Bounds on the spread of a 10a′ hole in HSCl

HSCl lies in the yz plane, with z pointing from S to Cl and H on the +y side. It has S–H = 1.36 Å, S–Cl = 2.09 Å and ∠HSCl = 95°. Ĥ is the Coulomb Hamiltonian of 14 electrons (20 more are frozen) in 9 orbitals: 9a′² 10a′² 11a′² 12a′² 3a″² 13a′² 4a″² of Hartree–Fock (RHF) in cc-pVDZ, and the 2 virtual combinations closest to the STO-3G space. Its rounded integrals define a finite-basis problem, not the continuum one. Energies are in eV, with totals counted from E(RHF) = −857.599 Eh. The Fock levels are 9a′ −30.90 (73% on Cl), 10a′ −25.57 (59% on S), 11a′ −16.32 (47% on S), 12a′ −14.33 (55% on Cl), 3a″ −13.93 (74% on Cl), 13a′ −12.44 (77% on Cl), 4a″ −10.44 (72% on S), 14a′ 4.02 (61% on S) and 15a′ 9.98 (51% on H). Percentages are uncertified weights of orbitals on atoms and, below, of vectors in excitations i → a of the RHF determinant (only the largest are listed).

ψ is the lowest of 302 ¹A′ states (in Cs). An electron is suddenly removed from 10a′. Bound the probability F(t) that the ion is left less than t above ψ, from k Lanczos steps on the normalized hole state. Their diagonal and off-diagonal elements a_k and b_k are fixed by its first 2k energy moments (ψ comes from an untimed, verified diagonalization). Bounds are rounded outwards. Widths are taken from the printed bounds; other table entries, intermediate steps and diagnostics use unrounded values.

The 10a′ spin orbital has occupation 0.9968, and its hole spreads over 980 ²A′ states with mean a₁ = 25.622, against Koopmans' 25.57. The variance, b₁² = 4.591², is 30% 9a′ 12a′ → 14a′, 11% 9a′ 11a′ → 14a′ and 6.9% 12a′² → 14a′. By Cantelli, F(18) ≤ 4.591²/(4.591² + 7.622²) ≈ 0.267 and F(42) ≥ 16.378²/(4.591² + 16.378²) ≈ 0.927.

With a₂ = 39.498 and b₂ = 11.226, the orthonormal polynomials at t = 30 are p₁ = 4.378/4.591 = 0.9536 and p₂ = (−9.498×0.9536 − 4.591)/11.226 = −1.2158. So a line at 30 can hold at most 1/(1 + 0.9536² + 1.2158²) ≈ 0.296. It does so when the Lanczos matrix is extended to 3×3 with the diagonal element 30 − 11.226×0.9536/(−1.2158) ≈ 38.8, which gives the rounded weights 0.6874 at 23.1, 0.2952 at 30 and 0.0174 at 50.8. By the Chebyshev–Markov–Stieltjes inequalities, its weight below t, without and with that line, encloses the true one: F(30) is in [0.687, 0.983]. No gap is needed.

The chain goes on with (a, b) = (40.5, 13.6), (49.8, 17.1), …, and 32 steps take 18 ms. The table bounds F(t), and its last row the most that any cell of a fine partition of the energy axis can hold:
t | k = 1 | k = 2 | k = 4 | k = 8 | k = 16 | k = 32
18 | [0, 0.267] | [0, 0.088] | [0, 0.028] | [0, 0.020] | [0, 0.008] | [0, 0.003]
22 | [0, 0.617] | [0, 0.436] | [0, 0.397] | [0.001, 0.348] | [0.003, 0.318] | [0.028, 0.213]
24 | [0, 0.890] | [0, 0.885] | [0.033, 0.804] | [0.081, 0.739] | [0.164, 0.651] | [0.289, 0.549]
26 | [0.006, 1] | [0.176, 0.967] | [0.293, 0.937] | [0.362, 0.901] | [0.417, 0.864] | [0.475, 0.817]
28 | [0.211, 1] | [0.511, 0.977] | [0.547, 0.969] | [0.599, 0.959] | [0.673, 0.941] | [0.775, 0.900]
30 | [0.476, 1] | [0.687, 0.983] | [0.727, 0.976] | [0.791, 0.967] | [0.831, 0.960] | [0.860, 0.952]
34 | [0.769, 1] | [0.827, 0.994] | [0.885, 0.984] | [0.917, 0.975] | [0.936, 0.968] | [0.951, 0.962]
42 | [0.927, 1] | [0.927, 1] | [0.953, 0.997] | [0.960, 0.994] | [0.965, 0.990] | [0.970, 0.985]
any one line | ≤ 1 | ≤ 0.95 | ≤ 0.78 | ≤ 0.66 | ≤ 0.50 | ≤ 0.38

Diagonalization (uncertified) finds the main lines 0.16 at 22.52 (26% 12a′² → 14a′), 0.067 at 24.20 (16% 13a′² → 15a′), 0.16 at 26.08 (24% 11a′ 12a′ → 14a′) and 0.12 at 26.56 (25% 12a′ 13a′ → 15a′). The widest interval left, at t = 26, is 0.08 eV from the line at 26.08. At k = 32, the moments prove that no state of the ion holds half of the 10a′ hole, so the orbital picture fails for it.

For each hole, the same bounds on F at a window's two ends bound the weight in it:
hole | occupation | a₁ | b₁ | k | heaviest Ritz line | window | weight in it
9a′ | 0.999 | 30.99 | 4.45 | 32 | 0.584 at 28.86 | 27 to 31 | [0.595, 0.796]
10a′ | 0.997 | 25.62 | 4.59 | 32 | 0.374 at 23.13 | 21 to 25 | [0.319, 0.635]
11a′ | 0.989 | 16.58 | 4.12 | 32 | 0.874 at 15.57 | 14 to 18 | [0.875, 0.891]
12a′ | 0.986 | 14.66 | 4.06 | 32 | 0.913 at 13.79 | 12 to 16 | [0.944, 0.948]
3a″ | 1.000 | 13.99 | 3.83 | 32 | 0.891 at 12.78 | 11 to 15 | [0.890, 0.892]
13a′ | 0.996 | 12.62 | 3.91 | 32 | 0.938 at 11.71 | 10 to 14 | [0.942, 0.943]
4a″ | 0.999 | 10.40 | 3.86 | 32 | 0.952 at 9.59 | 8 to 12 | [0.951, 0.952]